Temple and Schur bounds for Mn₅ as a fan of 3 triangles

Sites 1, 2, 4 are Mn³⁺ (s = 2); sites 3, 5 are Mn²⁺ (s = 5/2). H = Σ J Sᵢ·Sⱼ over 7 bonds (model values, cm⁻¹):
J = 7 on 3–5
J = 4 on 1–5, 2–5, 4–5
J = −4 on 1–2
J = −2 on 2–3, 3–4
Bound E(S), the lowest energy of total spin S, and find the ground state's spin.

Bounds are rounded outwards (lower ones down, upper ones up), and the squared elements w and the terms of Schur's sum are rounded up. Errors and differences come from the printed numbers.

With S(…) summing spins, H is H₀ = −4 S₁·S₂ − 2 S(1,2,4)·S₃ + 4 S(1,2,3,4)·S₅ plus V = 2 S₁·S₃ + 3 S₃·S₅. If S(1,2), S(1,2,4) and S(1,2,3,4) have spins a, b and c, H₀ has Kambe's levels ε = −2 a(a+1) + b(b+1) − 3 c(c+1) + 2 S(S+1) + 15.25. Piece by piece,
  2 S₃·S(1,5) ≥ −2×(5/2)×(9/2 + 1) = −27.5
  S₃·S₅ ≥ −(5/2)×(5/2 + 1) = −8.75
Pairs in several pieces get their full J: 2 + 1 = 3 on 3–5. So V ≥ −27.5 − 8.75 = −36.25.

By Weyl, a sector's nth level is at least its nth ε − 36.25; ρ is this bound for n = 2. Its first Kambe state has ⟨H⟩ = η ≥ E, where each bond of V adds J × projection factors × the dot product of the groups it joins. V's squared elements w to other states follow from 6j symbols, and only nonzero ones are listed. Temple gives E ≥ η − Σw/(ρ − η) if η < ρ. The Schur complement gives E ≥ L if L < ρ and Σ w/(ε − 36.25 − L) ≤ η − L.

S = 6, 53 multiplets: (a, b, c) = (4, 6, 17/2) at ε = −141, (4, 5, 15/2) at −102, (4, 6, 15/2) at −90, (3, 5, 15/2) at −86, …
  η = −141 + 2×(1/3)×15 + 3×(5/17)×(−95/4) = −10333/68, between −151.95589 and −151.95588, and ρ = −138.25.
  To (4, 6, 15/2) at −90: w = 3²×2025/578 < 31.532
  Temple: E ≥ −151.95589 − 31.532/13.70588 ≥ −154.257.
  Schur: L = −153.129 works, as 31.532/26.879 ≤ 1.17311 ≤ 1.17311.

S = 5, 70 multiplets: (a, b, c) = (4, 5, 15/2) at ε = −126, (4, 6, 15/2) at −114, (3, 5, 15/2) at −110, (4, 4, 13/2) at −91, …
  η = −126 + 2×(11/30)×(25/2) + 3×(1/3)×(−85/4) = −1657/12, between −138.0834 and −138.0833, and ρ = −150.25.
  To (4, 6, 15/2) at −114: w = 2²×85/72 < 4.723
  To (3, 5, 15/2) at −110: w = 2²×25/48 < 2.084
  To (4, 5, 13/2) at −81: w = 3²×200/63 < 28.58
  Temple fails, as η ≥ ρ.
  Schur: L = −150.67 works, as 4.723/0.42 + 2.084/4.42 + 28.58/33.42 ≤ 11.2453 + 0.4715 + 0.8552 = 12.572 ≤ 12.5866.

S = 4, 82 multiplets: (a, b, c) = (4, 4, 13/2) at ε = −111, (4, 5, 13/2) at −101, (3, 4, 13/2) at −95, (4, 6, 13/2) at −89, …
  η = −111 + 2×(17/40)×10 + 3×(5/13)×(−75/4) = −6455/52, between −124.1347 and −124.1346, and ρ = −137.25.
  To (4, 5, 13/2) at −101: w = 2²×189/88 < 8.591
  To (3, 4, 13/2) at −95: w = 2²×99/112 < 3.536
  To (3, 5, 13/2) at −85: w = 2²×9/616 < 0.05845
  To (4, 4, 11/2) at −72: w = 3²×1400/507 < 24.86
  Temple fails, as η ≥ ρ.
  Schur: L = −137.941 works, as 8.591/0.691 + 3.536/6.691 + 0.05845/16.691 + 24.86/29.691 ≤ 12.4328 + 0.5285 + 0.0036 + 0.8373 = 13.8022 ≤ 13.8063.

S = 7, 35 multiplets: (a, b, c) = (4, 6, 17/2) at ε = −113, (4, 5, 15/2) at −74, (4, 6, 15/2) at −62, (3, 5, 15/2) at −58, …
  η = −113 + 2×(1/3)×15 + 3×(5/17)×(−67/4) = −8009/68, between −117.77942 and −117.77941, and ρ = −110.25.
  To (4, 6, 15/2) at −62: w = 3²×3705/578 < 57.691
  Temple: E ≥ −117.77942 − 57.691/7.52941 ≥ −125.442.
  Schur: L = −120.386 works, as 57.691/22.136 ≤ 2.60621 ≤ 2.60658.

Diagonalization certifies −152.53365 ≤ E(6) ≤ −152.53364. Errors from that upper end, relative to η − E ≈ −151.95588 + 152.53364 = 0.57776, with Schur and Ritz keeping the lowest Kambe states exactly:
  Weyl: ≥ −177.25 (4278%)
  Temple: ≥ −154.257 (298%)
  1 state: ≥ −153.129 (103%), ≤ −151.95588 (100%)
  2 states: ≥ −153.134 (104%), ≤ −151.95588 (100%)
  3 states: ≥ −152.5406 (1.2%), ≤ −152.520 (2.4%)
  5 states: ≥ −152.5381 (0.77%), ≤ −152.523 (1.8%)
  9 states: ≥ −152.53368 (<0.01%), ≤ −152.53352 (0.021%)
Schur's bound holds at every size, but need not rise with it.
Second-order perturbation theory, −151.95588 − 31.532/51 ≈ −152.574, is too low by 7.0% of η − E.

For other spins Weyl gives E(3) ≥ −132.25 from (4, 3, 11/2), E(2) ≥ −117.25 from (4, 2, 9/2), E(8) ≥ −117.25 from (4, 6, 17/2), and no less for the rest. So S = 6 is lowest, by between −150.67 + 152.53364 = 1.86364 and −138.0833 + 152.53365 = 14.45035 cm⁻¹.